24 free fermions in an octomino

· A · ·
· B C D
E F · ·
G H · ·

A to H are unit squares. Spinless fermions fill the lowest 24 levels λₙ of the continuum −∇² in their union, which has hard walls. Bound each level and the total energy. Is Weyl's two-term formula a bound?

Bounds are rounded outwards (lower ones down, upper ones up). Gaps and percentages come from the printed numbers.

With area 8, the Li–Yau bound on the sum is 2π×24²/8 ≥ 452.3. Cutting the region into rectangles, and freeing each side that isn't entirely wall, lowers every level. A rectangle's levels are π² times the sum of (half-waves/length)² along x and y:

piece | size | hard on | levels/π²
A | 1×1 | left, right, top | 1 + (1/2)² = 5/4; 1 + (3/2)² = 13/4; 2² + (1/2)² = 17/4; too high: 2² + (3/2)² = 25/4
B | 1×1 | left | (1/2)² + 0 = 1/4; (1/2)² + 1 = 5/4; (3/2)² + 0 = 9/4; (3/2)² + 1 = 13/4; (1/2)² + 2² = 17/4; too high: (3/2)² + 2² = 25/4
CD | 2×1 | right, bottom, top | (1/4)² + 1 = 17/16; (3/4)² + 1 = 25/16; (5/4)² + 1 = 41/16; (1/4)² + 2² = 65/16; (7/4)² + 1 = 65/16; too high: (3/4)² + 2² = 73/16
EFGH | 2×2 | left, right, bottom | (1/2)² + (1/4)² = 5/16; (1/2)² + (3/4)² = 13/16; 1 + (1/4)² = 17/16; 1 + (3/4)² = 25/16; (1/2)² + (5/4)² = 29/16; (3/2)² + (1/4)² = 37/16; 1 + (5/4)² = 41/16; (3/2)² + (3/4)² = 45/16; (1/2)² + (7/4)² = 53/16; (3/2)² + (5/4)² = 61/16; 1 + (7/4)² = 65/16; 2² + (1/4)² = 65/16; too high: 2² + (3/4)² = 73/16

Hard partitions raise every level:

piece | size | levels/π²
AB | 1×2 | 1 + (1/2)² = 5/4; 1 + 1 = 2; 1 + (3/2)² = 13/4; 2² + (1/2)² = 17/4; 1 + 2² = 5; 2² + 1 = 5; too high: 2² + (3/2)² = 25/4
CD | 2×1 | (1/2)² + 1 = 5/4; 1 + 1 = 2; (3/2)² + 1 = 13/4; (1/2)² + 2² = 17/4; 1 + 2² = 5; 2² + 1 = 5; too high: (3/2)² + 2² = 25/4
EFGH | 2×2 | (1/2)² + (1/2)² = 1/2; (1/2)² + 1 = 5/4; 1 + (1/2)² = 5/4; 1 + 1 = 2; (1/2)² + (3/2)² = 5/2; (3/2)² + (1/2)² = 5/2; 1 + (3/2)² = 13/4; (3/2)² + 1 = 13/4; (1/2)² + 2² = 17/4; 2² + (1/2)² = 17/4; (3/2)² + (3/2)² = 9/2; 1 + 2² = 5; 2² + 1 = 5; too high: (3/2)² + 2² = 25/4

Crouzeix–Raviart levels μₙ on triangles of diameter at most h give 1/λₙ ≤ 1/μₙ + (0.1893h)² (Liu). This proves λ₂₆ ≥ 51, which lets the Lehmann–Goerisch method turn 25 piecewise polynomial Ritz functions into lower bounds. Level by level, there are four lower bounds and two upper ones:

n | ≥ cut | ≥ enclosing 4×4 box | ≥ Liu | ≥ Lehmann | ≤ Ritz | ≤ partitioned
1 | 2.46 | 1.23 | 4.65 | 4.669 | 4.670 | 4.94
2 | 3.08 | 3.08 | 7.88 | 7.982 | 7.983 | 12.34
3 | 8.01 | 3.08 | 11.07 | 11.158 | 11.159 | 12.34
4 | 10.48 | 4.93 | 12.22 | 12.288 | 12.289 | 12.34
5 | 10.48 | 6.16 | 12.25 | 12.317 | 12.318 | 12.34
6 | 12.33 | 6.16 | 15.15 | 15.267 | 15.268 | 19.74
7 | 12.33 | 8.01 | 17.23 | 17.356 | 17.357 | 19.74
8 | 15.42 | 8.01 | 19.60 | 19.739 | 19.740 | 19.74
9 | 15.42 | 10.48 | 22.15 | 22.385 | 22.386 | 24.68
10 | 17.88 | 10.48 | 24.18 | 24.464 | 24.466 | 24.68
11 | 22.20 | 11.10 | 25.75 | 26.041 | 26.042 | 32.08
12 | 22.82 | 12.33 | 26.20 | 26.528 | 26.529 | 32.08
13 | 25.29 | 12.33 | 31.13 | 31.539 | 31.540 | 32.08
14 | 25.29 | 15.42 | 31.37 | 31.756 | 31.758 | 32.08
15 | 27.75 | 15.42 | 34.57 | 35.118 | 35.120 | 41.95
16 | 32.07 | 16.03 | 37.45 | 38.101 | 38.104 | 41.95
17 | 32.07 | 16.03 | 38.09 | 38.960 | 38.963 | 41.95
18 | 32.69 | 17.88 | 40.69 | 41.481 | 41.485 | 41.95
19 | 37.62 | 17.88 | 41.39 | 42.195 | 42.200 | 44.42
20 | 40.09 | 19.73 | 42.40 | 43.235 | 43.241 | 49.35
21 | 40.09 | 20.97 | 43.72 | 44.492 | 44.503 | 49.35
22 | 40.09 | 20.97 | 45.27 | 46.161 | 46.173 | 49.35
23 | 40.09 | 22.82 | 46.92 | 47.802 | 47.828 | 49.35
24 | 41.94 | 22.82 | 48.40 | 49.284 | 49.351 | 49.35

Below, bracketing sums the cut and partitioned columns, and the finer Liu row and the last row sum theirs. The other rows are separate runs. Rows with a polynomial degree use Lehmann–Goerisch and Ritz, on meshes that are plain or graded towards the re-entrant corners. Liu's totals are compared with the last upper bound.

method | size | total ≥ | total ≤ | gap/upper | time
bracketing | 4 and 3 pieces | 567 | 751 | 25% | –
Liu, h = 0.35 | 352 edges | 557.2 | – | 19% | 70 ms
Liu, h = 0.088 | 6016 edges | 679.7 | – | 1.6% | 1.1 s
degree 2 | 97 functions | no bound, as Ritz value 25 is 57.32 | 751.0 | – | 10 ms
degree 3 | 241 functions | 618 | 698 | 11% | 40 ms
degree 3, graded | 547 functions | 637 | 696 | 8.5% | 70 ms
degree 5, graded | 2461 functions | 690.31 | 690.48 | 0.025% | 0.3 s

With perimeter 16, Weyl's (8λ − 16√λ)/(4π) = n − 1/2 gives 5.46, 8.02, 10.4, 12.6, 14.7, 16.8, 18.9, 20.9, 22.9, 24.9, 26.9, 28.8, 30.7, 32.6, 34.5, 36.4, 38.3, 40.2, 42.0, 43.9, 45.7, 47.6, 49.4, 51.2. It is over 0.6% too high for n = 1, 4, 5, 6, 7, 8, 9, 10, 11, 12, 14, 20, 21, 22, 23 and 24 and over 0.6% too low for n = 3, 13, 15, 16, 17 and 18, so it bounds the levels from neither side. Its total is 704.